The one-dimensional soft-Coulomb model of H₃⁺

Two electrons on a continuous line repel by w(r) = 1/√(r² + 1), in atomic units. Fixed nuclei of charges 1, 1 and 1 at x = −1.5, 0 and 1.5 attract each with v(x) = −1/√((x + 1.5)² + 1) − 1/√(x² + 1) − 1/√((x − 1.5)² + 1). E is the lowest singlet, and E′ the lowest triplet. Nuclear repulsion is not included.

Bounds, including those on v, orbital energies and Onsager's cost, are rounded outwards (lower ones down, upper ones up). Gaps and the percentage recovered come from the printed numbers.

Cutting the line at ±9 with Neumann conditions can only lower E, and v ≥ −0.338 outside. With one or two electrons out there, their repulsion dropped and the rest bounded as below, the energy is at least −1.854 − 0.338 = −2.192 or −2 × 0.338 = −0.676. So a lower bound for |x| < 9 holds on the whole line, up to −2.192.

At the nuclei, v(0) = −1/√3.25 − 1 − 1/√3.25 = −2.109 and v(1.5) = −1/√10 − 1/√3.25 − 1 = −1.871. Inside the cuts, orbitals 1 to 5 have energies of at least −1.854, −1.381, −0.938, −0.631, −0.466. Dropping w gives E ≥ −2 × 1.854 = −3.708.

Onsager: w is positive definite, so the two electrons with countercharges 0.6, 0.8 and 0.6 at −1.5, 0 and 1.5 have energy ≥ 0, self-terms included. In place of their repulsion, v becomes −0.4/√((x + 1.5)² + 1) − 0.2/√(x² + 1) − 0.4/√((x − 1.5)² + 1), at a cost of ½(2 + 0.6² + 0.8² + 0.6²)w(0) + 0.96w(1.5) + 0.36w(3) ≤ 2.327. The new levels inside the cuts give E ≥ −2 × 0.546 − 2.327 = −3.419, recovering 44% of w's effect (about 0.650).

A preliminary trial state gives E ≤ −3.05. Bazley's inequality w ≥ P[P(w + c)⁻¹P]⁻¹P − c holds for any projection P and shift c > 0. If P keeps the orbital products with energy under the cutoff −3.05 + c, all others stay at or above −3.05, and a finite matrix gives the bound. For the orbitals (1,1) alone, ⟨w⟩ ≈ 0.699 would become 1/1.194 − 0.2 ≈ 0.638 at c = 0.2. The cutoff −2.85 keeps (1,1) and (1,2), where 1/(w + 0.2) ≈ [[1.194, 0], [0, 1.204]]. From unrounded entries and orbital energies, H becomes [[−3.0691, 0], [0, −2.6027]], which gives −3.070. The best trial state's main configurations in the first eight orbitals have these uncertified weights.
orbitals | energy | in that matrix's lowest state | in the best trial state
(1,1) | −2 × 1.854 = −3.708 | 1.0000 | 0.9389
(1,3) | −1.854 − 0.938 = −2.792 | left out | 0.0304
(2,2) | −2 × 1.381 = −2.762 | left out | 0.0287
(2,4) | −1.381 − 0.631 = −2.012 | left out | 0.0005
(1,5) | −1.854 − 0.466 = −2.320 | left out | 0.0005
(3,3) | −2 × 0.938 = −1.876 | left out | 0.0004
all others | – | under 0.0005 | 0.0006

Rayleigh–Ritz with walls at ±9 gives upper bounds, and gaps are relative to w's effect, 0.650.
c | cutoff | Neumann states | lower | upper | gap | time
0.2 | −2.85 | 2 | −3.070 | −3.007 | 9.7% | 40 ms
0.7 | −2.35 | 5 | −3.0599 | −3.0546 | 0.82% | 40 ms
1.5 | −1.55 | 17 | −3.0584 | −3.0570 | 0.22% | 40 ms
3 | −0.05 | 56 | −3.05799 | −3.05772 | 0.042% | 50 ms
10 | 6.95 | 249 | −3.0579174 | −3.0579127 | 0.00072% | 0.11 s
So −3.0579174 ≤ E ≤ −3.0579127. The trial state has ⟨w⟩ ≈ 0.590 and largest natural occupations 1.938, 0.059, 0.003, under 0.001, with 0.56, 0.88 and 0.56 electrons nearest to x = −1.5, 0 and 1.5.

The same method encloses the other state.
state | bound without w (inside the cuts) | main orbitals and weight | lower | upper | minus E
lowest triplet | −3.235 | (1,2), 98% | −2.8168854 | −2.8168814 | [0.2410273, 0.2410360]

Moving the three nuclei gives:
spacings | nuclear repulsion | that plus E | E′ − E
0.5, 0.5 | 2w(0.5) + w(1) = 2.4960 | [−1.24405, −1.24404] | [0.61271, 0.61273]
1, 1 | 2w(1) + w(2) = 1.8614 | [−1.54216, −1.54215] | [0.41417, 0.41419]
1.5, 1.5 | 2w(1.5) + w(3) = 1.42562816 | [−1.6322893, −1.6322845] | [0.2410273, 0.2410360]
2, 2 | 2w(2) + w(4) = 1.1370 | [−1.62869, −1.62867] | [0.12904, 0.12906]
3, 3 | 2w(3) + w(6) = 0.7969 | [−1.54784, −1.54783] | [0.03299, 0.03301]
So along this path the total has a local minimum between (1, 1) and (2, 2).